Moment bounds for a ligand-bridged pair of ions of spin 1/2 and 1, with a hole

The cluster has four orbitals and four electrons, with model parameters in eV:
- ion A: orbital d₁ at ε = −4; U = 8
- ligand L: orbital p at ε = 0; no interaction
- ion B: orbitals d₁ and d₂ at ε = −10; U = 8, J = 1
Each atom has Σ εᵢnᵢ + U Σ nᵢ↑nᵢ↓, plus Kanamori's (U − 5J/2)nᵢnⱼ − 2J Sᵢ·Sⱼ + J(c†ᵢ↑c†ᵢ↓cⱼ↓cⱼ↑ + h.c.) for each pair of its orbitals. The hopping −t Σσ (c†ᵢσ cⱼσ + h.c.) has t = 1.5 for A(d₁)–L(p) and B(d₁)–L(p).

E(S) is this finite model's lowest energy with total spin S, measured from −19 eV, the rounded minimum without hopping. Do high-degree operators on single atoms or bilinears between atoms give the better lower bound?

Bounds are rounded outwards (lower ones down, upper ones up, after a tiny safety margin that can shift even round values). Gaps and percentages come from the printed numbers, and those marked ≤ are rounded up.

Writing n(s) for n electrons with spin s, the interacting atoms have these lowest energies at and near their fillings:
- A: 0(0) at 0; 1(1/2) at −4; 2(0) at 0
- B: 1(1/2) at −10; 2(0) at −13; 2(1) at −15; 3(1/2) at −11

Without hopping, a lowest state has 1(1/2) on A, 1(1/2) on L and 2(1) on B, at −4 − 15. With it, numerical eigenvectors give E(0) ≤ −1.47874, E(1) ≤ −2.18225 and E(2) ≤ 0.0001. For certified lower bounds we minimize ⟨H⟩ over symmetric moments that make ⟨X†Y⟩ positive semidefinite for X and Y in one list for the whole cluster, in a state annihilated by Σnᵢ − 4, by the total Sᶻ − S and S⁺, and by operators that lead to an impossible sector. The list always has 1, c, c† and the bilinears within each atom.

One route adds the bilinears between atoms, which gives the D, Q and G conditions. The other makes each interacting atom's density matrix positive, and adds the spin-½ parts of its cubic operators c†cc and quintic ones c†c†ccc, with adjoints, in which just one orbital, a hopping one, appears an odd number of times. For example, with B's orbitals numbered in order, the commutator of c₁↑ with that atom's energy is −10c₁↑ + 8n₁↓c₁↑ + 5n₂↑c₁↑ + 6n₂↓c₁↑ − S⁻₂c₁↓ + c†₁↓c₂↓c₂↑. Spin dressing adds Sᶻc↑ + S⁻c↓, with an ion's spin and another atom's hopping electron.

constraints | moments for each S | seconds | E(0) ≥ | E(1) ≥ | gap/|E(1)|
atomic density matrices | 32, 59 | 0.2 | −4.243 | −4.064 | 86%
those + cubic | 46, 87 | 0.3 | −2.512 | −2.422 | 11%
those + cubic + quintic | 58, 111 | 0.2 | −2.512 | −2.414 | 11%
DQG | 53, 114 | 0.1 | −1.5097 | −2.18226 | ≤0.01%
DQG + atomic density matrices | 56, 119 | 0.2 | −1.5058 | −2.18226 | ≤0.01%
both routes | 72, 151 | 0.2 | −1.4869 | −2.18226 | ≤0.01%
both + spin dressing | 95, 205 | 0.3 | −1.4814 | −2.18226 | ≤0.01%

For the triplet, which hopping takes down to −2.18 eV, DQG ends within 0.01 meV, while the atomic route leaves 231.75 meV. The trial states put the singlet 703.51 meV above the triplet, and the table proves at least 700.85 meV. These are some uncertified optimal moments for S = 1, each rounded on its own, where a hop is Σσ (c†c + h.c.).

mean of | first row | with cubic | DQG | last row | trial state, symmetrized
electrons in A(d₁) | 1.000 | 0.998 | 0.996 | 0.996 | 0.996
electrons in L(p) | 1.000 | 0.983 | 0.984 | 0.984 | 0.984
electrons in B(d₁) | 1.000 | 1.019 | 1.019 | 1.019 | 1.019
electrons in B(d₂) | 1.000 | 1.000 | 1.000 | 1.000 | 1.000
spin squared on A | 0.750 | 0.641 | 0.621 | 0.621 | 0.621
spin squared on B | 1.874 | 1.817 | 1.825 | 1.825 | 1.825
hop A(d₁)–L(p) | 1.522 | 1.291 | 1.320 | 1.320 | 1.320
hop L(p)–B(d₁) | 1.271 | 1.062 | 0.962 | 0.962 | 0.962
spin product of A and B | 0.094 | 0.153 | 0.326 | 0.326 | 0.326

Scaling every hopping changes the comparison as follows.

S | factor | E(S) ≤ | with cubic | gap | DQG | gap
0 | 0.25 | −0.0947 | −0.230 | 143% | −0.1120 | 18%
0 | 0.5 | −0.3774 | −0.821 | 118% | −0.4277 | 13%
0 | 2 | −4.9742 | −6.475 | 30% | −4.9822 | 0.16%
0 | 4 | −13.0898 | −14.807 | 13% | −13.0956 | 0.044%
1 | 0.25 | −0.18251 | −0.2281 | 25% | −0.18252 | ≤0.01%
1 | 0.5 | −0.67411 | −0.807 | 20% | −0.67412 | ≤0.01%
1 | 2 | −5.93934 | −6.181 | 4.1% | −5.93935 | ≤0.01%
1 | 4 | −14.10903 | −14.220 | 0.79% | −14.10904 | ≤0.01%